Five strictly correlated electrons in a row of two Gaussian dots

On a continuous line, the density ρ is a sum of normalized peaks, with weights 3.25 for exp(−x²) and 1.75 for exp(−2(x − 3)²). Pairs at distance d repel with w = 1/(d + 1). V is the least mean repulsion of any plan, a joint distribution of the five positions with density ρ.

Bounds on the repulsion are rounded outwards (lower ones down, upper ones up), but the terms of a sum to the nearest. Gaps come from the printed numbers.

Let N(x) be the mean number to the left of x. For falling, convex w, Seidl's plan is optimal (Colombo, De Pascale and Di Marino): draw t uniformly from (0, 1), and put the electrons where N(x) = t, t + 1, t + 2, t + 3 and t + 4. It keeps the count in every interval as steady as whole numbers allow. Here the electrons' territories meet at x = −0.36, 0.21, 1.01 and 2.91.

To bound its energy, cut t into K equal slices. Since w is convex, a pair's mean repulsion in a slice is at least w at its mean distance (Jensen), and at most the chord of w there, drawn across all distances that the positions' ranges allow (w at the least, if they are unbounded). For K = 5, with the chords from unrounded positions:
t | ranges of the positions | mean positions | repulsion ≥ | ≤
0 to 0.2 | −∞ to −1.09, −0.36 to −0.24, 0.21 to 0.32, 1.01 to 1.51, 2.91 to 3.05 | −1.40, −0.29, 0.27, 1.21, 2.98 | 0.4739 + 0.3745 + 0.2770 + 0.1859 + 0.6410 + 0.4000 + 0.2342 + 0.5155 + 0.2695 + 0.3610 ≥ 3.732 | 3.980
0.2 to 0.4 | −1.09 to −0.82, −0.24 to −0.12, 0.32 to 0.45, 1.51 to 2.32, 3.05 to 3.20 | −0.944, −0.179, 0.387, 2.010, 3.127 | 0.5666 + 0.4290 + 0.2529 + 0.1972 + 0.6386 + 0.3136 + 0.2322 + 0.3812 + 0.2674 + 0.4724 ≥ 3.751 | 3.813
0.4 to 0.6 | −0.82 to −0.63, −0.12 to −0.01, 0.45 to 0.60, 2.32 to 2.58, 3.20 to 3.37 | −0.7234, −0.0683, 0.5215, 2.4615, 3.2843 | 0.6042 + 0.4455 + 0.2390 + 0.1997 + 0.6290 + 0.2833 + 0.2297 + 0.3401 + 0.2658 + 0.5486 ≥ 3.784 | 3.808
0.6 to 0.8 | −0.63 to −0.49, −0.01 to 0.10, 0.60 to 0.77, 2.58 to 2.76, 3.37 to 3.60 | −0.558, 0.041, 0.679, 2.672, 3.478 | 0.6254 + 0.4470 + 0.2364 + 0.1986 + 0.6105 + 0.2754 + 0.2254 + 0.3341 + 0.2632 + 0.5537 ≥ 3.769 | 3.792
0.8 to 1 | −0.49 to −0.36, 0.10 to 0.21, 0.77 to 1.01, 2.76 to 2.91, 3.60 to ∞ | −0.419, 0.151, 0.880, 2.835, 3.845 | 0.6369 + 0.4350 + 0.2351 + 0.1900 + 0.5784 + 0.2714 + 0.2130 + 0.3384 + 0.2522 + 0.4975 ≥ 3.647 | 3.809

Averaging over the slices, with the last upper bound standing for V in gap/V:
K | V ≥ | V ≤ | gap/V | time
1 | 3.69 | 5.56 | 50% | 0.01 s
2 | 3.71 | 4.23 | 14% | 0.01 s
5 | 3.7366 | 3.8404 | 2.8% | 0.02 s
20 | 3.7414 | 3.7534 | 0.32% | 0.1 s
100 | 3.74206 | 3.74337 | 0.035% | 0.5 s
500 | 3.742121 | 3.742300 | 0.0048% | 2 s

The dual certificate is the Kantorovich potential u, whose slope at x is the leftward force from the other electrons when one is at x. With u(−∞) = 0, uncertified and from unrounded positions:
x | ρ | N(x) | the others | u′ | u
−1.5 | 0.19 | 0.055 | −0.3, 0.2, 1.1, 2.9 | 0.45 | 1.30
−1 | 0.67 | 0.256 | −0.2, 0.4, 1.9, 3.1 | 0.60 | 1.57
−0.5 | 1.4 | 0.779 | 0.1, 0.7, 2.7, 3.6 | 0.69 | 1.89
0 | 1.8 | 1.625 | −0.6, 0.6, 2.6, 3.4 | 0.13 | 2.09
0.5 | 1.4 | 2.471 | −0.7, −0.1, 2.4, 3.3 | −0.41 | 2.01
1 | 0.68 | 2.994 | −0.4, 0.2, 2.9, 4.4 | −0.32 | 1.82
1.5 | 0.21 | 3.197 | −1.1, −0.2, 0.3, 3.1 | −0.27 | 1.64
2 | 0.22 | 3.282 | −1.0, −0.2, 0.4, 3.1 | −0.08 | 1.56
2.5 | 0.85 | 3.527 | −0.7, −0.1, 0.5, 3.3 | 0.06 | 1.55
3 | 1.4 | 4.125 | −1.3, −0.3, 0.3, 1.2 | −0.30 | 1.55
3.5 | 0.85 | 4.722 | −0.5, 0.1, 0.7, 2.7 | −0.47 | 1.33
4 | 0.19 | 4.960 | −0.4, 0.2, 1.0, 2.9 | −0.36 | 1.12

Moving the peaks, with their shapes fixed (K = 200):
centres | V ≥ | V ≤
0, 1.5 | 4.68206 | 4.68272
0, 2.25 | 4.10832 | 4.10891
0, 4.5 | 3.33238 | 3.33295
0, 6 | 3.10752 | 3.10814